The electric field gradient at B4 in 1,4-azaborine from energy bounds alone

1,4-Azaborine, C₄H₆BN, is the planar ring NH–CH–CH–BH–CH–CH, numbered 1 to 6 in that order. The ring atoms lie on a circle in the yz plane, with z pointing from its centre to N1 and numbers increasing from +z towards +y, and outside bonds are radial. Its bonds, and their symmetric copies, are N1–C2 = 1.36, C2–C3 = 1.37, C3–B4 = 1.53, N–H = 1.01, C–H = 1.09 and B–H = 1.19 Å. Ĥ is the Coulomb Hamiltonian of 6 π electrons (36 more are frozen) in 6 orbitals: π₁² π₂² π₃² of Hartree–Fock (RHF) in cc-pVDZ, and the 3 virtual π combinations closest to the STO-3G space. Its rounded integrals define a finite-basis problem, not the continuum one. Energies are in mEh, with totals counted from E(RHF) = −234.116 Eh. The Fock levels are π₁ −572 (58% on N1), π₂ −350 (28% each on C2 and C6), π₃ −321 (27% each on C3 and C5), π₄ 222 (44% on B4), π₅ 265 (28% each on C3 and C5) and π₆ 465 (37% on B4). Percentages are uncertified weights of orbitals on atoms and, below, of vectors in excitations i → a of the RHF determinant (only the largest are listed).

ψ is the lowest of 95 ¹A₁ states (in C₂v), and A is the electric field gradient at B4, Σq(3x² − r²)/r⁵ over all other charges q, about that nucleus (in a.u.). Operators are projected on these states. Enclose ⟨A⟩ in ψ from the concavity of the lowest energy of Ĥ + λA, using a sharp floor under the second level and these trial states, found anew at each λ in fixed orbitals: configuration interaction truncated by excitation rank. Bounds are rounded outwards. Widths are taken from the printed bounds; other table entries, intermediate steps and diagnostics use unrounded values.

As exceptions, the worked example's bounds on ⟨A⟩, its δ, each λ* and ratios quoted in the text come from the printed numbers. The Ritz bound U is rounded up, and Temple's L down.

Shell by shell, RHF gives 0.51039 (nuclei and frozen electrons) + 2×0.00342 (π₁) + 2×0.01001 (π₂) − 2×0.06108 (π₃) ≈ 0.4151. A's spectrum lies between A₋ = −1.42 and A₊ = 0.6. With ψ as a trial state, the lowest ¹A₁ level of Ĥ + λ(A − 0.42) obeys E₀(λ) ≤ E₀(0) + λ(⟨A⟩ − 0.42). So ⟨A⟩ is enclosed by a Ritz bound U ≥ E₀(0) and Temple's L = E − σ²/(β − E) ≤ E₀(±λ), where E and σ are a trial state's mean energy and spread. β is the second level (at λ = 0, 73% π₃ → π₄) rounded down, and is proved by an untimed Cholesky factorization after lifting the lowest state. λ is in mEh per a.u.

CISDT (64 functions) has U = −47.69. At λ = 100, L = −53.616 − 44.809²/(207 + 53.616) ≈ −61.4, so ⟨A⟩ ≥ 0.42 + (−61.32 + 47.69)/100 ≈ 0.28. At λ = −200, L = −54.063 − 41.606²/(272 + 54.063) ≈ −59.38, so ⟨A⟩ ≤ 0.42 + (−47.69 + 59.38)/200 ≈ 0.48.
λ | E | σ | β | L | ⟨A⟩
−1000 | −142.67 | 44.8 | 205 | −148.44 | ≤ 0.53
−500 | −81.86 | 41.8 | 261 | −86.97 | ≤ 0.50
−200 | −54.06 | 41.6 | 272 | −59.38 | ≤ 0.48
−100 | −48.79 | 42.1 | 262 | −54.51 | ≤ 0.49
−50 | −47.58 | 42.6 | 253 | −53.62 | ≤ 0.54
0 | −47.69 | 43.2 | 240 | −54.17 | –
20 | −48.19 | 43.4 | 234 | −54.89 | ≥ 0.06
50 | −49.53 | 43.9 | 224 | −56.59 | ≥ 0.24
100 | −53.62 | 44.8 | 207 | −61.32 | ≥ 0.28
200 | −71.12 | 46.6 | 169 | −80.18 | ≥ 0.25
500 | −231.25 | 41.2 | −45 | −240.39 | ≥ 0.03

Summed over excited states, the uncertified curvature −E₀″(0) is χ = 2×0.227²/289 (73% π₃ → π₄) + 2×0.137²/394 (44% π₂ → π₅) + 2×0.118²/463 (25% π₃ → π₆) + 2×0.194²/519 (49% π₁ → π₄) + … ≈ 0.000693. If the uncertainty δ = U − L(0) = 6.48 and χ stayed constant, ±λ would give a width of 2δ/λ + χλ, which is least, 0.19, at λ* = √(12.96/0.000693) ≈ 140. Of the actual 0.20, rounding aside, about 47% comes from curvature, 44% from the errors of L and the rest from the error of U.

For each trial space, trying round λ in a range set by λ*, the excitation gap and A's spread, and with the width in units of 0.0138, the distance from RHF's 0.4151 to the uncertified true 0.4013:
trial | dimension | ms each | δ | λ* | best λ tried | lower | upper | width
RHF | 1 | <0.1 | 170 | 700 | 200, −500 | −1.0 | A₊ | 120
CISD | 31 | 0.2 | 8.7 | 160 | 100, −200 | 0.23 | 0.50 | 20
CISDT | 64 | 0.3 | 6.5 | 140 | 100, −200 | 0.28 | 0.48 | 14
CISDTQ | 89 | 0.3 | 0.042 | 11 | ±10 | 0.393 | 0.409 | 1.2
CISDTQ5 | 94 | 0.4 | 0.020 | 7.6 | ±10 | 0.395 | 0.407 | 0.87

From CISDT to CISDTQ5, δ shrinks 320-fold and the width 17-fold. The RHF value, 0.4151, is first excluded by CISDTQ, and CISDTQ5 proves that correlation in this space lowers ⟨A⟩ by 0.008 to 0.021 a.u. ⟨A⟩ is positive, as CISD is the first to prove. Of the uncertified shift, −0.0138, changes of occupation (chiefly π₂ −0.058, π₃ −0.040, π₄ +0.036, π₅ +0.060 and π₆ +0.020) supply −0.0221. The other 0.0083 is off-diagonal, A_pq times the density matrix, with its largest terms from π₄–π₆ (2×0.455×0.0160 ≈ 0.015), π₃–π₆ (2×0.184×(−0.0114) ≈ −0.0042) and π₃–π₄ (2×0.173×(−0.0110) ≈ −0.0038).